The occupation of π₄ in pyrazinium from energy bounds alone

Pyrazinium, C₄H₅N₂⁺, is the planar ring NH–CH–CH–N–CH–CH, numbered 1 to 6 in that order. The ring atoms lie on a circle in the yz plane, with z pointing from its centre to N1 and numbers increasing from +z towards +y, and outside bonds are radial. Its bonds, and their symmetric copies, are N1–C2 = 1.34, C2–C3 = 1.40, C3–N4 = 1.33, N–H = 1.01 and C–H = 1.09 Å. Ĥ is the Coulomb Hamiltonian of 6 π electrons (36 more are frozen) in 6 orbitals: π₁² π₂² π₃² of Hartree–Fock (RHF) in cc-pVDZ, and the 3 virtual π combinations closest to the STO-3G space. Its rounded integrals define a finite-basis problem, not the continuum one. Energies are in mEh, with totals counted from E(RHF) = −263.053 Eh. The Fock levels are π₁ −824 (48% on N1), π₂ −671 (42% on N4), π₃ −569 (27% each on C2 and C6), π₄ −73 (29% on N4), π₅ −3 (27% each on C3 and C5) and π₆ 200. Percentages are uncertified weights of orbitals on atoms and, below, of vectors in excitations i → a of the RHF determinant (only the largest are listed).

ψ is the lowest of 95 ¹A₁ states (in C₂v), and A is the occupation of π₄, the number of electrons in that orbital. Operators are projected on these states. Enclose ⟨A⟩ in ψ from the concavity of the lowest energy of Ĥ + λA, using a sharp floor under the second level and these trial states, found anew at each λ in fixed orbitals: configuration interaction truncated by excitation rank. Bounds are rounded outwards. Widths are taken from the printed bounds; other table entries, intermediate steps and diagnostics use unrounded values.

As exceptions, the worked example's bounds on ⟨A⟩, its δ, each λ* and ratios quoted in the text come from the printed numbers. The Ritz bound U is rounded up, and Temple's L down.

The RHF value is 0. A's spectrum lies between A₋ = 0 and A₊ = 2. With ψ as a trial state, the lowest ¹A₁ level of Ĥ + λA obeys E₀(λ) ≤ E₀(0) + λ⟨A⟩. So ⟨A⟩ is enclosed by a Ritz bound U ≥ E₀(0) and Temple's L = E − σ²/(β − E) ≤ E₀(±λ), where E and σ are a trial state's mean energy and spread. β is the second level (at λ = 0, 34% π₃ → π₅) rounded down, and is proved by an untimed Cholesky factorization after lifting the lowest state. λ is in mEh.

CISDT (64 functions) has U = −69.4. At λ = 500, L = −50.21 − 54.080²/(339 + 50.21) ≈ −57.8, so ⟨A⟩ ≥ (−57.8 + 69.4)/500 ≈ 0.02. At λ = −100, L = −78.84 − 79.300²/(175 + 78.84) ≈ −103.7, so ⟨A⟩ ≤ (−69.4 + 103.7)/100 ≈ 0.35.
λ | E | σ | β | L | ⟨A⟩
−500 | −495.5 | 85.9 | −459 | −697.3 | ≤ 1.26
−200 | −95.1 | 93.9 | 33 | −164.0 | ≤ 0.48
−100 | −78.8 | 79.3 | 175 | −103.7 | ≤ 0.35
−50 | −73.6 | 74.6 | 232 | −91.9 | ≤ 0.45
−20 | −71.0 | 72.3 | 260 | −86.9 | ≤ 0.88
0 | −69.5 | 70.9 | 276 | −84.1 | –
100 | −63.2 | 65.3 | 314 | −74.6 | ≥ −0.06
200 | −58.7 | 61.3 | 325 | −68.5 | ≥ 0.00
500 | −50.2 | 54.1 | 339 | −57.8 | ≥ 0.02
1000 | −43.2 | 48.3 | 350 | −49.2 | ≥ 0.02
2000 | −37.2 | 43.6 | 358 | −42.0 | ≥ 0.01

Summed over excited states, the uncertified curvature −E₀″(0) is χ = 2×0.105²/418 (32% π₂ → π₄) + 2×0.0827²/563 (20% π₃² → π₅²) + 2×0.102²/636 (20% π₁ → π₆) + 2×0.196²/681 (20% π₁ → π₆) + … ≈ 0.000350. If the uncertainty δ = U − L(0) = 14.7 and χ stayed constant, ±λ would give a width of 2δ/λ + χλ, which is least, 0.20, at λ* = √(29.4/0.000350) ≈ 290. At the two best λ, though, E − L is 7.5 and 25. Of the actual 0.33, rounding aside, about 67% comes from the errors of L, 20% from curvature and the rest from the error of U. Upper bounds E cannot replace L: doing so at λ = ±20 would claim [0.0719, 0.0778], and miss the true 0.0844.

For each trial space, trying round λ in a range set by λ*, the excitation gap and A's spread, and with the width in units of 0.0844, the distance from RHF's 0 to the uncertified true 0.0844:
trial | dimension | ms each | δ | λ* | best λ tried | lower | upper | width
RHF | 1 | <0.1 | 210 | 1100 | 2000, −100 | A₋ | A₊ | 24
CISD | 31 | <0.1 | 17 | 310 | 500, −100 | 0.01 | 0.39 | 4.5
CISDT | 64 | 0.1 | 15 | 290 | 500, −100 | 0.02 | 0.35 | 3.9
CISDTQ | 89 | 0.2 | 0.26 | 39 | ±50 | 0.072 | 0.102 | 0.36
CISDTQ5 | 94 | 0.2 | 0.24 | 37 | ±50 | 0.072 | 0.101 | 0.34

From CISDT to CISDTQ5, δ shrinks 62-fold and the width 11-fold. The largest changes of occupation from RHF are π₂ −0.076, π₃ −0.084, π₄ +0.084, π₅ +0.075 and π₆ +0.035 (uncertified).